Is there a gap in a qutrit chain with the moves 01 ↔ 10 and 02 ↔ 11 ↔ 20?

Each site of an infinite chain has the states |0⟩, |1⟩, |2⟩, and H = Σhᵢ, where hᵢ acts on 2 consecutive sites as P₁ + P₂ + P₃, with orthogonal projectors on
P₁: 2|01⟩ − |10⟩
P₂: |02⟩ − 2|11⟩ + |20⟩
P₃: the span of |12⟩, |21⟩
Bound Δ, the infimum of the positive spectrum over all finite defects and domain walls between zero-energy states.

Lower bounds on the levels εₘ are rounded down.

The moves conserve the count N(1) + 2N(2). Up to period 3, the repeating patterns on which no term acts are 0 and 2.

On 3 sites, h₁+h₂ splits the strings on which it acts into connected classes:
001 010 100: [[4,−2,0], [−2,5,−2], [0,−2,1]]/5, eigenvalues 0, 3/5, 7/5
002 011 020 101 110 200: [[5,−10,5,0,0,0], [−10,44,−10,−12,0,0], [5,−10,10,0,−10,5], [0,−12,0,30,−12,0], [0,0,−10,−12,26,−10], [0,0,5,0,−10,5]]/30, characteristic polynomial x²(900x⁴ − 3600x³ + 4631x² − 2062x + 167), eigenvalues 0 (×2), 0.103, 0.777, 1.22, 1.90
012 021 102 111 120 201 210: [[54,0,−12,0,0,0,0], [0,35,0,−10,0,5,0], [−12,0,11,−10,5,0,0], [0,−10,−10,40,−10,−10,0], [0,0,5,−10,35,0,0], [0,5,0,−10,0,29,−12], [0,0,0,0,0,−12,36]]/30, characteristic polynomial (x − 2)(450x⁶ − 2700x⁵ + 6325x⁴ − 7300x³ + 4275x² − 1150x + 98), eigenvalues 0.150, 0.564, 0.820, 1.18, …
022 112 202 211 220: [[1,−2,1,0,0], [−2,10,−2,0,0], [1,−2,2,−2,1], [0,0,−2,10,−2], [0,0,1,−2,1]]/6, characteristic polynomial x(6x² − 11x + 1)(6x² − 13x + 3), eigenvalues 0, (11 − √97)/12, (13 − √97)/12, (11 + √97)/12, (13 + √97)/12
121 (and 1 more with this spectrum): 2
122 (and 1 more with this spectrum): 1

Lower bounds. Let εₘ be the least nonzero level of m consecutive terms with open ends. Terms more than 1 apart commute, so their products are ≥ 0, and ‖h‖ ≤ 1. Squaring the block and adding its translates, as Knabe did, then gives Δ ≥ (mεₘ − 1)/(m − 1), which no length below makes positive. A semidefinite program also looks for a γ for which H² − γH splits into positive m-term pieces and positive distant products, so Δ ≥ γ.
m | largest matrix | εₘ ≥ | in the class of | unknowns in the program | γ | seconds
2 | 7 | 0.0959 | 022 | 4 | fails (≈ −0.69) | 0.02
3 | 19 | 0.0474 | 0022 | 55 | fails (≈ −0.068) | 0.04
4 | 51 | 0.0279 | 00022 | – | not run | 0.02
5 | 141 | 0.0175 | 000022 | – | not run | 0.06

Upper bounds. H maps a finite defect in such patterns only to other shapes and positions of it, and any positive level among these is at least Δ (z is the Bloch phase per step, tried at ±1). A search of hundreds of defects for low levels gave these examples:
- …000 1 000… only hops, in steps of 1. On it 5H = 5 − 2z − 2z⁻¹. At z = 1 this is 1/5.
- …222 0 222… and …222 11 222… form a closed class, which travels in steps of 1. On it 6H = [[2+z+z⁻¹,−2−2z⁻¹], [−2−2z,16]]. Its rank is 1 at z = −1, with null vector (1, 0), but 2 at z = 1. So a band rises continuously from zero, as about 0.12 times the squared change in wave number.

Hence Δ = 0, and no block of any length could give a positive bound.